Bounds on the magnetization of the ionic Hubbard model on the chain of corner-sharing tetrahedra at n = 1

Spin-½ electrons move on an infinite one-dimensional lattice with sites A, B and C in each cell. Each cell's bonds, with the far end's cell offset in brackets, are of three types:
  α: A–B, A–C, B–A(1), C–A(1)
  β: B–C
  γ: A–A(1)
Coordination numbers are 6 for A, and 3 for B and C.

  H = −Σ_bonds t T_ij + Σ_sites [U d_i + ε n_i],

with T_ij = Σ_σ (c†_iσ c_jσ + h.c.), n_i = n_i↑ + n_i↓ and d_i = n_i↑ n_i↓. Here t = 1 and U = 4; ε = 2 on A; ε = −2 on B and C. There is n = 1 electron per site. Let m be twice the total Sᶻ per site, and e(m) the lowest energy per site at that m. How large can m be in a ground state, with and without a field term −b m?

Bounds are rounded outwards (lower ones down, upper ones up), the lines' intercepts down, trial values Φ up and the exact e(1) in the safe direction. Percentages come from the printed numbers, and the percentage of saturation is rounded up.

Lower bounds come from Anderson's argument. In a symmetry-averaged state equivalent terms have equal means, so one cell of H − μ Σ n_i − 2bSᶻ has the same mean as any cluster operator h with the same total coefficient for each type of term. That mean is at least the lowest level of h over all particle numbers. The equivalent sites are B ~ C. The coefficients are optimized on the sites A0 B0 C0 A1, and then on A0 B0 C0 A1 B1 C1 A2 B2, there with T_ij and S_i·S_j allowed on further pairs (S_i the spin at i), in 44 s a point. Sites are named by position, so B1 is site B of cell 1. Upper bounds are from matrix-product states of bond dimension up to 56. The gap between the two is given relative to the energy 1.1962 that the lowest trial state gains over uncorrelated sites, filled at random so as to minimize just the on-site terms. These have energy −0.6667.

At m = 1/9, with sites numbered from 1 as listed, the coefficients on four sites, at μ = 2.41 and b = 0, round to
  h = −4(T_12 + T_13 + T_24 + T_34)/4 − T_23 − T_14 + 4(d_1 + d_4)/2 + 8(d_2 + d_3)/2 − 0.41(n_1 + n_4)/2 − 8.82(n_2 + n_3)/2.
With 0, 1, 2, … electrons the lowest levels are about 0.00, −6.21, −11.42, −13.185, −13.183, −12.39, −11.42, −9.26, −6.46. The proved minimum gives e ≥ [−13.1850 + 2.41 × 3]/3 = −1.9850. A separate certificate, not shown, has less rounded coefficients, and its own minimum over all particle numbers gives −1.9849.

At m = 7/9, the coefficients on four sites, at μ = 1.235 and b = 2.765, round to
  h = −4(T_12 + T_13 + T_24 + T_34)/4 − T_23 − T_14 + 4(d_1 + d_4)/2 + 8(d_2 + d_3)/2 + 0.765(n_1 + n_4)/2 − 6.47(n_2 + n_3)/2 − 5.53(Sᶻ_1 + Sᶻ_4)/2 − 11.06(Sᶻ_2 + Sᶻ_3)/2.
The levels are about 0.00, −7.70, −12.70, −14.000, −14.000, −13.36, −8.83, −4.18, 0.59. The proved minimum gives e ≥ [−14.0003 + 1.235 × 3 + 2.765 × 7/3]/3 ≥ −1.2813. Keeping more decimals of the minimum gives −1.2812.

The table's other lower bounds, including all those on 8 sites, come from separate certificates that are not shown. Unless stated otherwise, what follows uses the better lower bound in each row. Full polarization is m = 1. Each certificate holds at every m, as a line of slope b below e(m).
m | lower bound, 4 sites | lower bound, 8 sites | upper bound | gap | the better bound's line
0 | −1.9849 | −1.8741 | −1.8629 | 0.94% | −1.8741
1/9 | −1.9849 | −1.8738 | −1.8620 | 0.99% | −1.8748 + 0.009m
1/3 | −1.9695 | −1.8701 | −1.8571 | 1.1% | −1.8788 + 0.026m
5/9 | −1.8275 | −1.6643 | −1.5914 | 6.1% | −2.3777 + 1.284m
2/3 | −1.5885 | −1.4880 | −1.4211 | 5.6% | −2.7247 + 1.855m
7/9 | −1.2812 | −1.2561 | −1.2026 | 4.5% | −3.2776 + 2.599m
The fully polarized state is a single product state, with e(1) = −2/3 exactly.

Without a field, no line may lie above a trial energy at the ground state's m. Here the state with m = 0 reaches −1.8629, so m ≤ (−1.8629 + 2.3777)/1.284 ≤ 0.41. That is 41% of saturation at most. By convexity and spin reversal e(0) is the minimum, so full polarization costs at least −0.6667 + 1.8629 = 1.1962 and at most −0.6666 + 1.8741 = 1.2075 per site. To beat the state with m = 7/9, saturation needs b ≥ (−0.6667 + 1.2026)/(2/9) ≥ 2.411.

In a field, m minimizes e − bm. A line a + sm and a trial value Φ of e − bm then require a + (s − b)m ≤ Φ.
  At b = 0.5 the state with m = 1/3 reaches −2.0237, so m ≥ (−2.0237 + 1.8788)/(0.026 − 0.5) ≥ 0.30 and m ≤ (−2.0237 + 2.3777)/(1.284 − 0.5) ≤ 0.46.
  At b = 1 the state with m = 1/3 reaches −2.1904, so m ≥ (−2.1904 + 1.8788)/(0.026 − 1) ≥ 0.31 and m ≤ (−2.1904 + 2.7247)/(1.855 − 1) ≤ 0.63.
  At b = 1.6 the state with m = 2/3 reaches −2.4877, so m ≥ (−2.4877 + 1.8788)/(0.026 − 1.6) ≥ 0.38 and m ≤ (−2.4877 + 3.2776)/(2.599 − 1.6) ≤ 0.80.
  At b = 2.1 the state with m = 7/9 reaches −2.8359, so m ≥ (−2.8359 + 2.3777)/(1.284 − 2.1) ≥ 0.56 and m ≤ (−2.8359 + 3.2776)/(2.599 − 2.1) ≤ 0.89.

Convexity also brackets the field that holds a given m between chords (lower limits under 0.01 are left out):
  m = 1/9: b ≤ (−1.8571 + 1.8738)/(2/9) ≤ 0.08
  m = 1/3: b ≤ (−1.5914 + 1.8701)/(2/9) ≤ 1.26
  m = 5/9: b ≥ (−1.6643 + 1.8571)/(2/9) ≥ 0.86 and b ≤ (−1.2026 + 1.6643)/(2/9) ≤ 2.08
  m = 2/3: b ≥ (−1.4880 + 1.8571)/(1/3) ≥ 1.10 and b ≤ (−0.6666 + 1.4880)/(1/3) ≤ 2.47
  m = 7/9: b ≥ (−1.2561 + 1.5914)/(2/9) ≥ 1.50 and b ≤ (−0.6666 + 1.2561)/(2/9) ≤ 2.66